Replacing the long-range repulsion in the cation of 1H-azepine by a short-range lower bound

The neutral parent is C₆H₇N, with the SMILES C1=CC=CNC=C1. Its seven heavy atoms, numbered in that order, have one π orbital each, and the seven bonds are 1–2–…–7 and 1–7. The Hamiltonian is H = −t Σ hᵢⱼ + Σ εᵢnᵢ + U Σ nᵢ↑nᵢ↓ + Σ Vᵢⱼ(nᵢ − zᵢ)(nⱼ − zⱼ), where hᵢⱼ = Σσ (c†ᵢσ cⱼσ + h.c.) hops along a bond. Here t = 2.4 eV and U = 11.26 eV. The site energy εᵢ is −10 eV on nitrogen 5, and 0 elsewhere. The core charge zᵢ is 2 on atom 5, and 1 elsewhere. The geometry is idealized as flat, with bonds of 1.4 Å and regular rings. The last sum has each pair of atoms once. At r Å apart, Vᵢⱼ is Ohno's form U/√(1 + (Ur/14.4)²) rounded to 0.01 eV, which at the shortest distances gives 7.59 eV at 1.40 Å, 5.09 eV at 2.523 Å and 4.24 eV at 3.15 Å.

E₀ is the lowest energy of this finite Pariser–Parr–Pople model with seven π electrons. How much of the repulsion can a short-range model keep, while staying below it as an operator?

Bounds are rounded outwards (lower ones down, upper ones up), and the uniform repulsion W is rounded down. Errors come from the printed numbers, and those marked ≤ are rounded up.

Up to one-body terms the repulsion is ½Σᵢⱼ Vᵢⱼnᵢnⱼ, with Vᵢᵢ = U. Its rows for inequivalent atoms are:
atom 1: 11.26, 7.59, 5.09, 4.24, 4.24, 5.09, 7.59
atom 3: 5.09, 7.59, 11.26, 7.59, 5.09, 4.24, 4.24
atom 4: 4.24, 5.09, 7.59, 11.26, 7.59, 5.09, 4.24
atom 5: 4.24, 4.24, 5.09, 7.59, 11.26, 7.59, 5.09

Put xᵢ = nᵢ − ρᵢ, with ρ = (0.9, 0.9, 0.91, 1, 1.38, 1, 0.91) rounded from the symmetry-averaged density of H's numerical ground state, so that Σxᵢ = 0; all eigenvalues below are on such neutral vectors. If V − W is positive semidefinite on them, dropping ½x·(V − W)x can only lower the energy. This is Onsager's argument, and it leaves the repulsion W and a one-body potential. The simpler model's ground state, tried in the full H, also gives an upper bound. A uniform on-site W can be as large as V's least eigenvalue, 2.043 eV. With W = 2.04 eV, the dropped term's mean in H's numerical ground state is spread over V's eigenvectors as follows.

eigenvalue v | ⟨x²⟩ along it | ½(v − 2.04)⟨x²⟩
2.043 (2 modes together) | 1.4659 | 0.002
3.997 (2 modes together) | 0.8730 | 0.854
10.819 (2 modes together) | 0.3468 | 1.522

A small semidefinite program then chooses, for each of three ranges, a W that is positive semidefinite on neutral vectors and makes that mean nearly least, and V − W ⪰ 0 is checked exactly after rounding. The table has one entry of each symmetry class where some W isn't 0.

atom or pair | V | W on-site | W up to one bond | W up to two bonds
1 | 11.26 | 2.11 | 4.69 | 7.02
3 | 11.26 | 1.73 | 4.58 | 7.02
4 | 11.26 | 2.62 | 4.40 | 7.02
5 | 11.26 | 1.28 | 4.99 | 7.02
1–2 | 7.59 | 0 | 1.44 | 3.35
1–7 | 7.59 | 0 | 1.50 | 3.35
3–4 | 7.59 | 0 | 1.28 | 3.35
4–5 | 7.59 | 0 | 1.52 | 3.35
1–3 | 5.09 | 0 | 0 | 0.85
1–6 | 5.09 | 0 | 0 | 0.85
3–5 | 5.09 | 0 | 0 | 0.85
4–6 | 5.09 | 0 | 0 | 0.85

Each interacting model's energy is certified by Cholesky factorization in every spin sector, in about 0.4 s. The best determinant found gives −24.6337 eV, which is 0.9010 eV above the last row's upper bound. Errors are measured from that bound, as shares of this correlation energy.

W | largest eigenvalue of V − W | dropped term's mean in H's state | Σ⟨nᵢ↑nᵢ↓⟩ in the simpler model | E₀ ≥ | E₀ ≤ | lower bound's error
none (Hartree) | 10.82 | 5.118 | 1.74 | −31.4830 | −24.4795 | 660%
uniform on-site | 8.78 | 2.378 | 1.56 | −28.2809 | −25.0384 | 305%
on-site | 8.88 | 2.359 | 1.56 | −28.2676 | −25.0250 | 303%
up to one bond | 4.61 | 0.765 | 1.47 | −26.3612 | −25.4637 | 92%
up to two bonds | 0.00 | 0.000 | 1.43 | −25.5348 | −25.5347 | ≤0.02%
all of V | 0.00 | 0.000 | 1.43 | −25.5348 | −25.5347 | –

Cutting V off in the fluctuations x, while keeping the one-body potential, isn't safe. Taking U alone or U and the bonds' Vᵢⱼ as W leaves least eigenvalues of −9.22 and −9.91 eV in V − W, and gives energies of about −18.438 and −27.288 eV, the first of which is above E₀.